Testing whether energies add for a particle on the 4-sphere

(a) A particle on the unit 4-sphere has H = −∇² + V with V = −16 cos θ + 4 cos³θ (ħ²/2m = 1), where θ is the angle from a pole. E₀ is its lowest energy. The ground state has no node, so work among functions of θ alone. Here ∇²ψ = ψ″ + 3ψ′ cot θ, with weight sin³θ. With c = cos θ ∈ [−1, 1], V = 4c³ − 16c. Let e₁ and e₂ be the corresponding energies with V replaced by V₁ = 4c³ and by V₂ = −16c. Prove or refute the claim E₀ ≥ e₁ + e₂.
(b) As in (a), with V = −16 cos θ + 16 cos³θ (which becomes 16c³ − 16c) and V₁ = 16c³.

Bounds are rounded outwards (lower ones down, upper ones up). Percentages and bounds on e₁ + e₂ come from the rounded numbers as printed.

(a) Adding the two Hamiltonians counts the kinetic energy twice, so the claim is not automatic. For real W(θ), integrating ‖ψ′ + Wψ‖² by parts gives H = A†A + U, with A = d/dθ + W and U = V + div W − W², where div W = W′ + 3W cot θ. As A†A ≥ 0, H ≥ inf U, and a number lies under U if the difference can be written with no negative term.

For V₁. Take ψ = 1 − c/2, so that ψ′ = (1/2) sin θ. Averaging over the normalized measure, ⟨cⁿ⁺²⟩/⟨cⁿ⟩ = (n + 1)/(n + 5) and odd moments vanish, so ⟨c²⟩ = 1/5 and ⟨c⁴⟩ = 3/35. Then
  norm = ⟨c²/4 − c + 1⟩ = 1/20 + 1 = 21/20
  kinetic = ⟨−c²/4 + 1/4⟩ = −1/20 + 1/4 = 1/5
  potential = ⟨c⁵ − 4c⁴ + 4c³⟩ = −12/35
and e₁ ≤ (1/5 − 12/35)/(21/20) = −20/147 < −0.13.

For V₂. Take ψ = 1 + 4c + 4c², so that ψ′ = (−8c − 4) sin θ. Averaging over the normalized measure, ⟨cⁿ⁺²⟩/⟨cⁿ⟩ = (n + 1)/(n + 5) and odd moments vanish, so ⟨c²⟩ = 1/5 and ⟨c⁴⟩ = 3/35. Then
  norm = ⟨16c⁴ + 32c³ + 24c² + 8c + 1⟩ = 48/35 + 24/5 + 1 = 251/35
  kinetic = ⟨−64c⁴ − 64c³ + 48c² + 64c + 16⟩ = −192/35 + 48/5 + 16 = 704/35
  potential = ⟨−256c⁵ − 512c⁴ − 384c³ − 128c² − 16c⟩ = −1536/35 − 128/5 = −2432/35
and e₂ ≤ (704/35 − 2432/35)/(251/35) = −1728/251 < −6.88.

For V. With W = a sin θ, U = 4c³ + a²c² + (4a − 16)c − a², and inf U is largest near a = 1.87. For W = 2 sin θ,
  div W = 8c and W² = 4 − 4c²
  U = 4c³ + 4c² − 8c − 4
  U + 53/8 = 4c³ + 4c² − 8c + 21/8 = (c − 1/2)²(4c + 6) + 2(c − 3/4)² ≥ 0
so E₀ ≥ −53/8 > −6.63.

So e₁ + e₂ ≤ −7.01 < −6.63 ≤ E₀, and the claim is true here. Numerically (uncertified) e₁ ≈ −0.159, e₂ ≈ −7.166 and E₀ ≈ −5.811, so the sum is off by 24% of the zero-point energy (6.19).

(b) For V₁. Take ψ = 1 − c, so that ψ′ = sin θ. Averaging over the normalized measure, ⟨cⁿ⁺²⟩/⟨cⁿ⟩ = (n + 1)/(n + 5) and odd moments vanish, so ⟨c²⟩ = 1/5 and ⟨c⁴⟩ = 3/35. Then
  norm = ⟨c² − 2c + 1⟩ = 1/5 + 1 = 6/5
  kinetic = ⟨−c² + 1⟩ = −1/5 + 1 = 4/5
  potential = ⟨16c⁵ − 32c⁴ + 16c³⟩ = −96/35
and e₁ ≤ (4/5 − 96/35)/(6/5) = −34/21 < −1.61.

For V₂. Take ψ = 1 + 5c/3, so that ψ′ = −(5/3) sin θ. Averaging over the normalized measure, ⟨cⁿ⁺²⟩/⟨cⁿ⟩ = (n + 1)/(n + 5) and odd moments vanish, so ⟨c²⟩ = 1/5. Then
  norm = ⟨25c²/9 + 10c/3 + 1⟩ = 5/9 + 1 = 14/9
  kinetic = ⟨−25c²/9 + 25/9⟩ = −5/9 + 25/9 = 20/9
  potential = ⟨−400c³/9 − 160c²/3 − 16c⟩ = −32/3
and e₂ ≤ (20/9 − 32/3)/(14/9) = −38/7 < −5.42.

For V. With W = a sin θ, U = 16c³ + a²c² + (4a − 16)c − a², and inf U is largest near a = 1.16. For W = sin θ,
  div W = 4c and W² = 1 − c²
  U = 16c³ + c² − 12c − 1
  U + 5 = 16c³ + c² − 12c + 4 = 16(c − 1/2)²(c + 1) + c² ≥ 0
so E₀ ≥ −5.

So e₁ + e₂ ≤ −7.03 < −5.00 ≤ E₀, and the claim is true here. Numerically (uncertified) e₁ ≈ −2.782, e₂ ≈ −7.166 and E₀ ≈ −2.808, so the sum is off by 213% of the zero-point energy (3.35).